A three-state model of the double occupancy of C6 in phosphinine, bounded by hand

Phosphinine, C₅H₅P, is the planar ring P–CH–CH–CH–CH–CH, numbered 1 to 6 in that order. The ring atoms lie on a circle in the yz plane, with z pointing from its centre to P1 and numbers increasing from +z towards +y, and outside bonds are radial. Its bonds, and their symmetric copies, are P1–C2 = 1.74, C2–C3 = 1.40, C3–C4 = 1.40 and C–H = 1.09 Å. Take the Coulomb Hamiltonian Ĥ of 6 π electrons (44 more are frozen) in 6 orbitals: π₁² π₂² π₃² of Hartree–Fock (RHF) in cc-pVDZ, and the 3 virtual π combinations closest to the STO-3G space. A is the double occupancy of C6, n↑n↓ in its atomic π orbital, averaged over its C₂v images. Atomic orbitals are the valence STO-3G functions, projected on the active orbitals and Löwdin-orthogonalized.

Keep only the RHF determinant Φ and the normalized parts π₃² → π₄² of ĤΦ and π₂ → π₅ of AΦ. In that order, rounding defines a finite model. With rows separated by semicolons, the energy above Φ's, in 0.01 Eh, is
H = [0, 7, 0; 7, 54, 0; 0, 0, 41],
and A = 0.2742 + 0.01B, with
B = [0, 1, 18; 1, 2, 0; 18, 0, 4].
Enclose ⟨B⟩ in the lowest eigenvector ψ of H, whose eigenvalue is E₀. Bounds are rounded outwards.

The bounds on s² and 2sΔ, and the second proof's energy U, are rounded up before they are used. Widths and the percentage come from the printed numbers.

Without its first row and column, H has Gershgorin discs that start at 54 and 41. By interlacing, its second eigenvalue is at least β = 41. The discs of B give −19 ≤ B ≤ 22. A trial vector with mean energy U and variance σ² is within an angle of ψ whose sine s obeys s² ≤ σ²/(σ² + (β − U)²). If B has mean b and variance Δ² in it, splitting ψ along and across it gives b − 2sΔ − s²(b + 19) ≤ ⟨B⟩ ≤ b + 2sΔ + s²(22 − b).

Φ itself has U = b = 0, σ² = 7² = 49 and Δ² = 1² + 18² = 325. So s² ≤ 49/(49 + 41²) ≈ 0.0284, 2sΔ ≤ 6.08, and ⟨B⟩ lies in [−7, 7].

First-order perturbation theory gives (1, −7/54, 0/41), and 20 times that rounds to v = (20, −3, 0). Then v·v = 409, Hv = (−21, −22, 0) and Bv = (−3, 14, 360), so U = −354/409 ≈ −0.86553, σ² = 925/409 − U² ≈ 1.5125, b = −102/409 ≈ −0.249 and Δ² = 129805/409 − b² ≈ 317.3. So s² ≤ 1.5125/(1.5125 + 41.866²) ≈ 0.000863, 2sΔ ≤ 1.05, and ⟨B⟩ lies in [−1.4, 0.9].

Correcting each entry but the first by its residual over H_ii − U gives (20, −3 + 24.6/54.9, 0/41.9), and 5 times that rounds to v = (100, −13, 0). Then v·v = 10169, Hv = (−91, −2, 0) and Bv = (−13, 74, 1800), so U = −9074/10169 ≈ −0.8923198, σ² = 8285/10169 − U² ≈ 0.018496, b = −2262/10169 ≈ −0.222 and Δ² = 3245645/10169 − b² ≈ 319.1. So s² ≤ 0.018496/(0.018496 + 41.892²) ≈ 1.06×10⁻⁵, 2sΔ ≤ 0.117, and ⟨B⟩ lies in [−0.34, −0.10].

Correcting each entry but the first by its residual over H_ii − U gives (100, −13 + 13.6/54.9, 0/41.9), and 5 times that rounds to v = (500, −64, 0). Then v·v = 254096, Hv = (−448, 44, 0) and Bv = (−64, 372, 9000), so U = −226816/254096 ≈ −0.892639003, σ² = 202640/254096 − U² ≈ 0.00068947, b = −55808/254096 ≈ −0.220 and Δ² = 81142480/254096 − b² ≈ 319.3. So s² ≤ 0.00068947/(0.00068947 + 41.893²) ≈ 3.93×10⁻⁷, 2sΔ ≤ 0.0225, and ⟨B⟩ lies in [−0.243, −0.197].

A second proof needs no gap. If H + λB − L is positive, its mean in ψ gives λ⟨B⟩ ≥ L − E₀ ≥ L − U, with U = −0.89263 from the last v. Each L is just under the lowest eigenvalue of H + λB, found numerically, at the best of 12 round λ of each sign. For λ = 0.002 and L = −0.89313 that matrix is [0.89313, 7.002, 0.036; 7.002, 54.89713, 0; 0.036, 0, 41.90113]. Eliminating from the last row up, exactly but shown rounded, leaves [0.893099, 7.002; 7.002, 54.89713], and finally 0.893099 − 7.002²/54.89713 ≈ 1×10⁻⁵. All pivots are positive, so ⟨B⟩ ≥ (−0.89313 + 0.89263)/0.002 = −0.25.

For λ = −0.002 and L = −0.89225 that matrix is [0.89225, 6.998, −0.036; 6.998, 54.88825, 0; −0.036, 0, 41.88425]. Eliminating from the last row up, exactly but shown rounded, leaves [0.892219, 6.998; 6.998, 54.88825], and finally 0.892219 − 6.998²/54.88825 ≈ 6×10⁻⁶. All pivots are positive, so ⟨B⟩ ≤ (−0.89225 + 0.89263)/(−0.002) = −0.19.

The first proof's best interval is 1.3 times narrower than the second's. Together they put ⟨B⟩ in [−0.243, −0.197], and this model's ⟨A⟩ in [0.27177, 0.27223]. Diagonalization (uncertified) gives E₀ = −0.89265, a second eigenvalue of 41.0 against β = 41, and ⟨B⟩ = −0.219, of whose size the width is 21%. With all ¹A₁ states of these orbitals, ⟨A⟩ would be 0.198; the bounds cover neither the truncation nor the rounding.